The spin of six strongly repelling electrons on a seven-dot piece of the square lattice

The dots, with one orbital each, lie on a square grid:

 1   2   3   4
 5   6   7

The eight nearest-neighbour bonds are 1–2–3–4, 5–6–7, 1–5, 2–6 and 3–7. The Hamiltonian is H = −Σ tᵢⱼhᵢⱼ + U Σ nᵢ↑nᵢ↓, where hᵢⱼ = Σσ (c†ᵢσ cⱼσ + h.c.) hops along a bond. The hopping tᵢⱼ is −0.3 on the diagonals 1–6, 2–5, 2–7, 3–6 and 4–7, and 1 on the other bonds.

This finite Hubbard model holds six electrons, and E(S) is its lowest energy with total spin S. Which spin does the ground state have at large U, and from which U on can that be proved?

Each U that suffices for the proof is rounded up, as are bounds marked ≤, and any U up to which a trial state wins is rounded down. Ratios and percentages come from the printed numbers.

The one-electron levels are −2.03022, −1.24109, −0.92829, −0.20701, 0.15137, 1.33486 and 2.92037. The fully polarized state fills the lowest six, for an energy of −2.9204 at any U. There is one hole, and the product of the matrix elements −t is positive around every loop, so Nagaoka's theorem puts that state among the lowest at U = ∞. Let T be the hopping, P project on states with no doubly occupied dot, and Q = 1 − P. At U = ∞ only PTP is left.

S | multiplets in P | in Q | lowest of T | lowest of PTP
0 | 35 | 455 | −8.3992 | −2.6994
1 | 63 | 525 | −7.6779 | −2.8013
2 | 35 | 105 | −6.2855 | −2.8902
3 | 7 | 0 | −2.9204 | −2.9204

The septet wins at U = ∞, and since that state feels no repulsion, its energy E* ≈ −2.9204 is an upper bound at every U. For another spin, let γ be the height of PTP above E*, and κ the depth of T below E*, so that Q(H − E*)Q ≥ U − κ. With B = QTP, the Schur complement shows that this spin lies above E* once U > κ + ‖B(PTP − E*)⁻¹B†‖, and more crudely once U > κ + ‖B‖²/γ. For S = 2 the crude value is about 3.3651 + 11.87/0.0302. Keeping all of QHQ gives the exact U at which the spin passes E*. Each value is rounded up and verified (0.3 s in all), and covers every larger U.

S | κ | γ | ‖B‖² | U that suffices: crude | with the resolvent | with all of QHQ
0 | 5.4788 | 0.2210 | 21.02 | 101 | 36.2 | 29.8
1 | 4.7575 | 0.1191 | 18.26 | 159 | 44.6 | 39.1
2 | 3.3651 | 0.0302 | 11.87 | 397 | 78.5 | 74.5

So the ground state is a septet for every U ≥ 74.5. The crude test asks for 5.3 times that, and the resolvent for 1.05 times. Trial states show where full polarization fails. Moving the top electron to the lowest orbital with its spin reversed gains 3.3651, and costs U times the double occupancy Σ⟨nᵢ↑⟩⟨nᵢ↓⟩ = 0.698×0.114 + 0.758×0.255 + 0.594×0.181 + 0.768×0.026 + 0.685×0.101 + 0.752×0.210 + 0.745×0.114 ≈ 0.712. A Gutzwiller factor g on the doubly occupied amplitudes trades one for the other.

g | ⟨T⟩ − E* ≤ | double occupancy ≤ | beats E* for U <
1 | −3.3650 | 0.71164 | 4.72
0.7 | −3.1956 | 0.54737 | 5.83
0.5 | −2.7219 | 0.38156 | 7.13
0.3 | −1.6971 | 0.18175 | 9.33
0.2 | −0.9419 | 0.08985 | 10.48
0.1 | −0.0767 | 0.02409 | 3.18
0.05 | 0.3663 | 0.00614 | never

The best state with one reversed spin beats E* up to U = 74.4. The threshold for full polarization therefore lies between 74.4 and 74.5. The table's best Gutzwiller state gets to 14% of the latter. Uncertified values of E(S) − E*, for the spins that depend on U, are:

U | S = 0 | S = 1 | S = 2
2 | −3.320 | −2.874 | −2.134
5 | −1.644 | −1.439 | −1.065
10 | −0.634 | −0.581 | −0.435
20 | −0.127 | −0.163 | −0.140
50 | 0.094 | 0.030 | −0.018
100 | 0.159 | 0.077 | 0.008
200 | 0.190 | 0.098 | 0.020

Other electron numbers N < 7 go the same way.

N | E* | other S | κ | γ | ‖B‖² | U with the resolvent | with all of QHQ
2 | −3.4951 (S = 0) | 1 | −0.2238 | 0.2238 | 0.00 | 0 | 0
3 | −4.2363 (S = 1/2) | 3/2 | −0.0367 | 0.0367 | 0.00 | 0 | 0
4 | −4.5006 (S = 1) | 0 | 2.0420 | 0.2274 | 17.25 | 21.1 | 16.8
4 | the same | 2 | −0.0940 | 0.0940 | 0.00 | 0 | 0
5 | −4.2552 (S = 5/2) | 1/2 | 3.2157 | 0.0943 | 18.11 | 41.2 | 36.2
5 | the same | 3/2 | 2.1816 | 0.0521 | 12.71 | 40.4 | 36.4